Bounds on the pair-binding energy of an 11-site piece of the triangular lattice in the attractive Hubbard model

The sites, with one orbital each, lie on a triangular grid:

       1
     2   3
   4       5   6
 7   8   9  10
          11

The 16 nearest-neighbour bonds are 1–2–3, 5–6, 7–8–9–10–11, 1–3, 2–4, 3–5, 4–7, 4–8, 5–9, 5–10, 6–10 and 9–11. The Hamiltonian is H = −t Σ hᵢⱼ + U Σ nᵢ↑nᵢ↓, where hᵢⱼ = Σσ (c†ᵢσ cⱼσ + h.c.) hops along a bond. Here t = 1 and U = −1, so energies are in units of t.

E(N) is the lowest energy of this finite lattice model with N electrons and any spin. We bound Δ = E(10) + E(8) − 2E(9).

Bounds are rounded outwards (lower ones down, upper ones up). Differences and percentages come from the printed numbers.

The one-electron levels are −3.182, −2.303, −1.912, −0.618, 0, 0.594, 0.714, 1.303, 1.588, 1.618 and 2.199, so nine free electrons leave an open shell, with one in the orbital at 0. Site by site, the frontier orbital is (0, 0.33, −0.33, 0.33, −0.33, 0.33, 0, −0.33, −0.33, 0.33, 0.33) at 0.

energy | N = 8 | N = 9 | N = 10 | second difference
free electrons | −16.030 | −16.030 | −16.030 | 0.000
least interaction energy | −4 | −4 | −5 | −1
best determinant found (upper bounds) | −17.510 | −17.889 | −18.380 | −0.112
Lanczos vector (upper bounds) | −17.660 | −18.021 | −18.531 | −0.149

The Lanczos vectors have spins 0, 1/2 and 0. To prove Δ < 0, a lower bound on E(9) must exceed the mean of its neighbours' upper bounds, −18.0955. For each N we minimize ⟨H⟩ over moments for which ⟨A†B⟩ is a positive semidefinite matrix and ⟨A†(Σnᵢ − N)⟩ = 0, averaging over the symmetry (1↔7, 2↔4, 3↔8, 5↔9, 6↔11), and verify the dual solution in interval arithmetic. For N = 9 every multiplet has a member with total Sᶻ = ½, so that is fixed too. Rung 0 draws A and B from 1, cᵢσ, nᵢ, nᵢ↑nᵢ↓, cᵢ↑cᵢ↓ and the spins Sᵢ, and each later rung adds a family, all together with adjoints, spin-rotated images and i ↔ j.

rung | added | most moments | seconds | E(8) ≥ | E(9) ≥ | E(10) ≥ | Δ ≥ | Δ ≤
0 | – | 393 | 0.3 | −20.030 | −20.030 | −21.030 | −5.018 | 3.869
1 | nᵢ↓cᵢ↑ on the 11 sites | 563 | 0.4 | −17.792 | −18.194 | −18.731 | −0.481 | 0.197
2 | c†ⱼ↓cᵢ↑cᵢ↓ on the 16 bonds | 1567 | 5.0 | −17.762 | −18.138 | −18.688 | −0.408 | 0.085
3 | nᵢcⱼ↑ on the 16 bonds | 3231 | 22 | −17.700 | −18.073 | −18.601 | −0.259 | −0.045

Rung 3 is the first to prove Δ < 0, so no chemical potential makes N = 9 the ground state. Moving one electron between two separate copies that hold 9 each lowers their total energy by 0.045 to 0.259. The last brackets on the three energies are 0.040, 0.052 and 0.070 wide, which makes that on Δ 0.214 wide, or 144% of the trial states' |Δ|.

Rung 2 gives these bounds when it is told less about the sector. With only the mean number fixed, it admits an equal mixture of 8 and 10 electrons, so no list of operators could prove Δ < 0.

rung 2 with | E(8) ≥ | E(9) ≥ | E(10) ≥ | Δ ≥ | Δ ≤
no condition on Sᶻ | −17.762 | −18.322 | −18.688 | −0.408 | 0.453
only ⟨Σnᵢ⟩ = N | −17.762 | −18.323 | −18.688 | −0.408 | 0.455

These are some of the last rung's uncertified moments, with the symmetry-averaged trial states' in brackets.

moment | N = 8 | N = 9 | N = 10
⟨n₁⟩ | 0.629 (0.632) | 0.622 (0.617) | 0.622 (0.604)
⟨n₂⟩ | 0.707 (0.703) | 0.821 (0.816) | 0.928 (0.924)
⟨n₃⟩ | 0.702 (0.695) | 0.815 (0.810) | 0.921 (0.918)
⟨n₅⟩ | 0.763 (0.761) | 0.871 (0.871) | 0.982 (0.987)
⟨n₆⟩ | 0.905 (0.919) | 1.029 (1.046) | 1.161 (1.181)
⟨n₁₀⟩ | 0.586 (0.579) | 0.683 (0.679) | 0.773 (0.772)
Σ⟨nᵢ↑nᵢ↓⟩ | 1.854 (1.787) | 2.227 (2.134) | 2.792 (2.672)

Around other electron numbers, rung 2 gives:

N | E(N) ≥ | E(N) ≤ | Δ ≥ | trial Δ | Δ ≤
5 | −13.564 | −13.510 | – | – | –
6 | −15.797 | −15.765 | 1.333 | 1.440 | 1.504
7 | −16.633 | −16.580 | −0.399 | −0.265 | −0.159
8 | −17.762 | −17.660 | 0.549 | 0.719 | 0.923
9 | −18.138 | −18.021 | −0.408 | −0.149 | 0.085
10 | −18.688 | −18.531 | 0.341 | 0.709 | 1.023
11 | −18.583 | −18.332 | −0.722 | −0.276 | 0.226
12 | −18.698 | −18.409 | −0.166 | 0.306 | 0.884
13 | −18.401 | −18.180 | – | – | –